A particle in a wavy disc with the harmonics 2, 3 and 4

A hard wall follows (ρ cos t, ρ sin t), with ρ = 1 + 0.1 cos 2t + 0.05 cos 3t − 0.1 cos 4t. Bound the lowest eigenvalue λ of the continuum −∇² inside.

Bounds, including those on the sums u and v, are rounded outwards (lower ones down, upper ones up). Percentages come from the printed bounds.

The area is 1.01125π, so Faber–Krahn gives λ ≥ 5.718. In polar coordinates, these two sums solve −∇²ψ = k²ψ exactly, for k = 2.4 and 2.56:

u = J₀(2.4r) − 0.02 J₁(2.4r) cos θ + 0.33 J₂(2.4r) cos 2θ + 0.33 J₃(2.4r) cos 3θ − 2.1 J₄(2.4r) cos 4θ − 0.21 J₅(2.4r) cos 5θ + 5.6 J₆(2.4r) cos 6θ
v = J₀(2.56r) + 0.05 J₁(2.56r) cos θ + 0.4 J₂(2.56r) cos 2θ + 0.24 J₃(2.56r) cos 3θ − 1.6 J₄(2.56r) cos 4θ − 0.34 J₅(2.56r) cos 5θ + 3.5 J₆(2.56r) cos 6θ

Along the part of the wall that symmetry doesn't repeat, with each term rounded to three decimals and left out if that gives zero:

t | r | u on the wall | v on the wall
0° | 1.050 | −0.058 − 0.010 + 0.148 + 0.073 − 0.159 − 0.004 + 0.025 = 0.015 | −0.137 + 0.022 + 0.187 + 0.060 − 0.150 − 0.009 + 0.022 = −0.005
15° | 1.072 | −0.084 − 0.009 + 0.130 + 0.054 − 0.085 − 0.001 = 0.005 | −0.162 + 0.021 + 0.164 + 0.045 − 0.080 − 0.003 = −0.015
30° | 1.100 | −0.115 − 0.008 + 0.076 + 0.093 + 0.005 − 0.032 = 0.019 | −0.192 + 0.018 + 0.096 + 0.087 + 0.010 − 0.028 = −0.009
45° | 1.065 | −0.075 − 0.007 − 0.053 + 0.167 + 0.003 = 0.035 | −0.154 + 0.015 − 0.044 + 0.157 + 0.007 = −0.019
60° | 0.950 | 0.066 − 0.005 − 0.068 − 0.058 + 0.057 − 0.001 + 0.014 = 0.005 | −0.014 + 0.013 − 0.087 − 0.049 + 0.054 − 0.003 + 0.013 = −0.073
75° | 0.828 | 0.231 − 0.003 − 0.100 − 0.030 − 0.035 − 0.001 = 0.062 | 0.155 + 0.007 − 0.131 − 0.025 − 0.033 − 0.003 = −0.030
90° | 0.800 | 0.270 − 0.110 − 0.062 − 0.005 = 0.093 | 0.196 − 0.145 − 0.059 − 0.005 = −0.013
105° | 0.899 | 0.134 + 0.003 − 0.110 + 0.036 − 0.047 + 0.002 = 0.018 | 0.055 − 0.007 − 0.143 + 0.031 − 0.045 + 0.004 = −0.105
120° | 1.050 | −0.058 + 0.005 − 0.074 + 0.073 + 0.080 + 0.002 + 0.025 = 0.053 | −0.137 − 0.011 − 0.094 + 0.060 + 0.075 + 0.005 + 0.022 = −0.080
135° | 1.135 | −0.153 + 0.006 + 0.060 + 0.205 − 0.004 = 0.114 | −0.227 − 0.013 + 0.050 + 0.192 − 0.009 = −0.007
150° | 1.100 | −0.115 + 0.008 + 0.076 + 0.093 − 0.005 − 0.032 = 0.025 | −0.192 − 0.018 + 0.096 + 0.087 − 0.010 − 0.028 = −0.065
165° | 1.001 | 0.001 + 0.010 + 0.123 − 0.046 − 0.068 + 0.001 = 0.021 | −0.079 − 0.023 + 0.157 − 0.039 − 0.064 + 0.002 = −0.046
180° | 0.950 | 0.066 + 0.011 + 0.135 − 0.058 − 0.113 + 0.003 + 0.014 = 0.058 | −0.014 − 0.026 + 0.174 − 0.049 − 0.108 + 0.006 + 0.013 = −0.004

A fine grid with a bound on the second derivative proves u ≥ 0.0033 and v ≤ −0.0029 on the whole wall. As v(0) = 1, a nodal domain of v lies inside, so λ ≤ 2.56² = 6.5536. If u were negative somewhere inside, that nodal domain would have the level 2.4², and so by Faber–Krahn an area of at least 1.004π. For r ≤ 0.1, |Jₘ(x)| ≤ (x/2)ᵐ/m! gives u ≥ J₀(0.24) − 0.005 > 0. The remaining area 1.00125π is too small. So u is positive, and by Barta λ ≥ 2.4² = 5.76. Linear programs for the coefficients, which must leave a margin for the gaps in the grid, give:

highest order | lower | upper | gap/upper | time
0 | 4.46 | 9.17 | 51% | 0.2 s
1 | 4.60 | 9.04 | 49% | 0.4 s
2 | 4.71 | 7.50 | 37% | 0.3 s
4 | 5.75 | 6.56 | 12% | 0.4 s
7 | 5.86 | 6.46 | 9.3% | 0.7 s
11 | 6.04 | 6.27 | 3.7% | 0.9 s
17 | 6.110 | 6.195 | 1.4% | 1.5 s

The best lower bound, 6.110, beats Faber–Krahn by 6.9%.